Two-electron density-matrix bounds for cyclic CH₃OP with C–H2 at 1.9 Å, (6e, 6o)

The model geometry is C1, with these bond lengths in Å: C–O 1.40; C–P 1.82; P–O 1.72; C–H1 1.09; C–H2 1.09; P–H3 1.43. Angles: H1–C–P 118°, H2–C–P 119°, H3–P–C 96°. Dihedrals: O–C–P–H3 −96°, H1–C–P–O −106°, H2–C–P–O 106°. From there C–H2 is set to 1.9 Å, the pieces moving rigidly. H is the Coulomb Hamiltonian of 6 electrons in the 6 natural orbitals of a singlet CASSCF/def2-SVP solution, with 13 inner orbitals kept full. This finite model is defined by its integrals in double precision, and its lower bounds say nothing about the continuum.

Orbitals (main atomic weights):
1: σ(C–H1); H1 1s 41%, C 2p 35%
2: σ(P–H3); H3 1s 48%, P 3p 44%
3: σ(C–H2); H2 1s 50%, C 2p 37%
4: σ*(C–H2); H2 1s 49%, C 2p 35%
5: σ*(P–H3); H3 1s 46%, P 3p 38%
6: σ*(C–H1); H1 1s 52%, C 2p 28%

The determinant Φ with occupations |222000⟩ lies at −454.8194 hartree. E is H's lowest singlet eigenvalue, in millihartree (mEh) from there, and −E will be called the correlation energy. How closely does each positivity condition bound E, and what does it forbid?

Energy bounds are rounded outwards (lower ones down, upper ones up). The gaps and percentages that follow come from the printed numbers, and are rounded down where marked ≥.

⟨H⟩ is linear in the one- and two-electron density matrices (the moments), so its minimum under conditions that every state obeys is a lower bound, here certified in interval arithmetic. The minimizing moments are called the optimum. With annihilators a, occupations n = a†a and their total N, ⟨B†B⟩ ≥ 0 for any linear combination B of monomials aa (D), a†a† (Q) or a†a (G). For aaa (T1) or a†aa (T2), the three-electron terms cancel in ⟨B†B + BB†⟩ ≥ 0. The moments are spin-invariant, and obey the sum rules ⟨X(N − 6)⟩ = ⟨XS_z⟩ = 0 for X = 1 or a†a. So the 6 electrons form 6 singlet and 9 triplet pairs, as do the 6 holes. The 372 distinct moments fill blocks of these sizes.
operators | size
D, Q, spin 0 | 21
D, Q, spin 1 | 15
G, spin 0 | 36
G, spin 1 | 36
T1, spin 1/2 | 70
T1, spin 3/2 | 20
T2, spin 1/2 | 216
T2, spin 3/2 | 90

H couples Φ by V = 171 mEh to a function with occupations |220200⟩ that lies Δ = 509 above it, so those two alone reach about Δ/2 − √(V² + Δ²/4) = −52. Full CI (175 singlet functions) gives a state Ψ with the leading weights |222000⟩ 0.899, |220200⟩ 0.080, |202020⟩ 0.0090, |022002⟩ 0.0061, |121101⟩ 0.0010, |200220⟩ 0.00081 and occupations 1.982, 1.978, 1.835, 0.165, 0.022, 0.018. Ψ proves E ≤ −85.1296 and is numerically exact, so a lower bound's gap to that is its own slack. Among cheaper upper bounds, CISD (55 functions) gives −81.3, CISDT (120 functions) gives −81.5 and CISDTQ (165 functions) gives −85.097.

In the ladder, Pauli caps each spin orbital at one electron. An eigenvalue is the least value of a condition's mean square over B with coefficients of norm 1, and the last column has those below −10⁻⁵ of the next two conditions, at each optimum.
conditions | E ≥ | gap | gap over −E | seconds | eigenvalues
D | −2311 | 2225.8704 | 2615% | 0.03 | Q −2.0, G −6.0
D+Pauli | −1378 | 1292.8704 | 1519% | 0.03 | Q −1.0, G −3.0
DQ | −144.1 | 58.9704 | 69% | 0.04 | G −0.34, T1 −0.11
DG | −87.78 | 2.6504 | 3.1% | 0.08 | Q −0.032, T1 −0.031
DQG | −86.313 | 1.1834 | 1.4% | 0.09 | T1 −0.0030, T2 −0.0075
DQG+T1 | −85.348 | 0.2184 | 0.26% | 0.2 | T2 −0.0011
DQG+T2 | −85.1368 | 0.0072 | 0.0085% | 1.0 | –
DQG+T1+T2 | −85.1358 | 0.0062 | 0.0073% | 1.2 | –

D alone lets orbital 1 [σ(C–H1)] hold 2.92 electrons, and Pauli closes 42% of the D gap.

The D+Pauli optimum violates Q, for example on orbital 1 [σ(C–H1)]. For B = a†₁↑a†₁↓, B†B = (1−n₁↑)(1−n₁↓) = 1 − n₁↑ − n₁↓ + n₁↑n₁↓ has the mean 0.008 in Ψ, but −0.830 in that optimum. In all, Q closes 95% of the D+Pauli gap. Imposing this inequality alone gives E ≥ −1188, or 15% of the gain from Q.

The DQ optimum violates G, for example on orbitals 1 [σ(C–H1)], 3 [σ(C–H2)], 4 [σ*(C–H2)] and 6 [σ*(C–H1)]. Take B₁ = a†₄↑a₃↑, B₂ = a†₃↓a₄↓ and B₃ = a†₁↑a₆↑.
rounded mean of | Ψ | DQ
B₁†B₁ = n₃↑(1−n₄↑) = n₃↑ − n₃↑n₄↑ | 0.917 | 0.912
B₂†B₂ = (1−n₃↓)n₄↓ = n₄↓ − n₃↓n₄↓ | 0.082 | 0.088
B₃†B₃ = (1−n₁↑)n₆↑ = n₆↑ − n₁↑n₆↑ | 0.008 | 0.029
B₁†B₂ = a†₃↑a₄↑a†₃↓a₄↓ = a†₃↑a†₃↓a₄↓a₄↑ | −0.273 | −0.283
B₁†B₃ = a†₃↑a₄↑a†₁↑a₆↑ = −a†₁↑a†₃↑a₆↑a₄↑ | −0.012 | −0.151
B₂†B₃ = a†₄↓a₃↓a†₁↑a₆↑ = −a†₁↑a†₄↓a₆↑a₃↓ | 0.005 | −0.007
For B = B₁ + 2B₂ + 2B₃, the last column gives ⟨B†B⟩ = 0.912 + 4×0.088 + 4×0.029 − 4×0.283 − 4×0.151 − 8×0.007 = −0.412, against 0.177 in Ψ. In all, G closes 98% of the DQ gap. Imposing this 3×3 block alone gives E ≥ −134.8, or 16% of the gain from G. All of G on these 4 orbitals gives E ≥ −108.1, or 62% of that gain.

The DG optimum violates Q, for example on orbitals 1 [σ(C–H1)], 3 [σ(C–H2)] and 4 [σ*(C–H2)]. Take B₁ = a†₄↑a†₄↓, B₂ = a†₃↑a†₃↓ and B₃ = a†₁↑a†₁↓.
rounded mean of | Ψ | DG
B₁†B₁ = (1−n₄↑)(1−n₄↓) = 1 − n₄↑ − n₄↓ + n₄↑n₄↓ | 0.917 | 0.914
B₂†B₂ = (1−n₃↑)(1−n₃↓) = 1 − n₃↑ − n₃↓ + n₃↑n₃↓ | 0.081 | 0.084
B₃†B₃ = (1−n₁↑)(1−n₁↓) = 1 − n₁↑ − n₁↓ + n₁↑n₁↓ | 0.008 | 0.008
B₁†B₂ = a₄↓a₄↑a†₃↑a†₃↓ = a†₃↑a†₃↓a₄↓a₄↑ | −0.273 | −0.276
B₁†B₃ = a₄↓a₄↑a†₁↑a†₁↓ = a†₁↑a†₁↓a₄↓a₄↑ | −0.009 | −0.040
B₂†B₃ = a₃↓a₃↑a†₁↑a†₁↓ = a†₁↑a†₁↓a₃↓a₃↑ | 0.003 | −0.008
For B = B₁ + 3B₂ + 3B₃, the last column gives ⟨B†B⟩ = 0.914 + 9×0.084 + 9×0.008 − 6×0.276 − 6×0.040 − 18×0.008 = −0.298, against 0.080 in Ψ. In all, Q closes 55% of the DG gap. Imposing this 3×3 block alone gives E ≥ −87.38, or 27% of the gain from Q. All of Q on these 3 orbitals gives E ≥ −86.898, or 60% of that gain.

The DQG optimum violates T1, for example on orbitals 2 [σ(P–H3)], 3 [σ(C–H2)] and 5 [σ*(P–H3)]. For B = a₅↑a₃↓a₂↑ (braces are anticommutators), {B†, B} = n₂↑n₃↓n₅↑ + (1−n₂↑)(1−n₃↓)(1−n₅↑) = 1 − n₂↑ − n₃↓ − n₅↑ + n₂↑n₃↓ + n₂↑n₅↑ + n₃↓n₅↑ has the mean 0.0005 in Ψ, but −0.0010 in that optimum. In all, T1 closes 82% of the DQG gap. Imposing this inequality alone gives E ≥ −86.290, or 2.4% of the gain from T1. All of T1 on these 3 orbitals gives E ≥ −86.284, or 3.0% of that gain.

The DQG optimum violates T2, for example on orbitals 2 [σ(P–H3)], 4 [σ*(C–H2)] and 5 [σ*(P–H3)]. For B = a†₄↓a₅↑a₂↑, {B†, B} = n₂↑(1−n₄↓)n₅↑ + (1−n₂↑)n₄↓(1−n₅↑) = n₄↓ − n₂↑n₄↓ + n₂↑n₅↑ − n₄↓n₅↑ has the mean 0.0005 in Ψ, but −0.0009 in that optimum. In all, T2 closes 99.4% of the DQG gap. Imposing this inequality alone gives E ≥ −86.290, or 2.0% of the gain from T2. All of T2 on these 3 orbitals gives E ≥ −86.283, or 2.6% of that gain.

T2 closes 97% of the DQG+T1 gap. Its eigenvalue −0.0011 at that optimum belongs to B = 0.51 n₅↑a₂↑ + 0.49 n₅↓a₂↑ − 0.37 n₂↓a₂↑ + 0.19 n₁↓a₂↑ + 0.18 n₁↑a₂↑ + …

The optima's moments, here and above, are uncertified. In this selection, n with no arrow counts both spins.
rounded mean of | Ψ | DQG+T1+T2 | DQG+T1 | DQG | DQ
n₁ | 1.982 | 1.982 | 1.982 | 1.981 | 1.943
n₂ | 1.978 | 1.978 | 1.978 | 1.978 | 1.959
n₃ | 1.835 | 1.835 | 1.836 | 1.834 | 1.823
n₄ | 0.165 | 0.165 | 0.165 | 0.166 | 0.177
n₅ | 0.022 | 0.022 | 0.022 | 0.022 | 0.040
n₆ | 0.018 | 0.018 | 0.018 | 0.019 | 0.057
a†₄↑a†₄↓a₃↓a₃↑ | −0.273 | −0.273 | −0.273 | −0.274 | −0.283
a†₅↑a†₅↓a₂↓a₂↑ | −0.099 | −0.099 | −0.099 | −0.099 | −0.144
a†₆↑a†₆↓a₁↓a₁↑ | −0.082 | −0.082 | −0.082 | −0.084 | −0.157

So −85.1358 ≤ E ≤ −85.1296. CISD provably holds at least 81.3/86.313 ≥ 94.1% of the correlation energy by DQG, and 81.3/85.1358 ≥ 95.4% by DQG+T1+T2.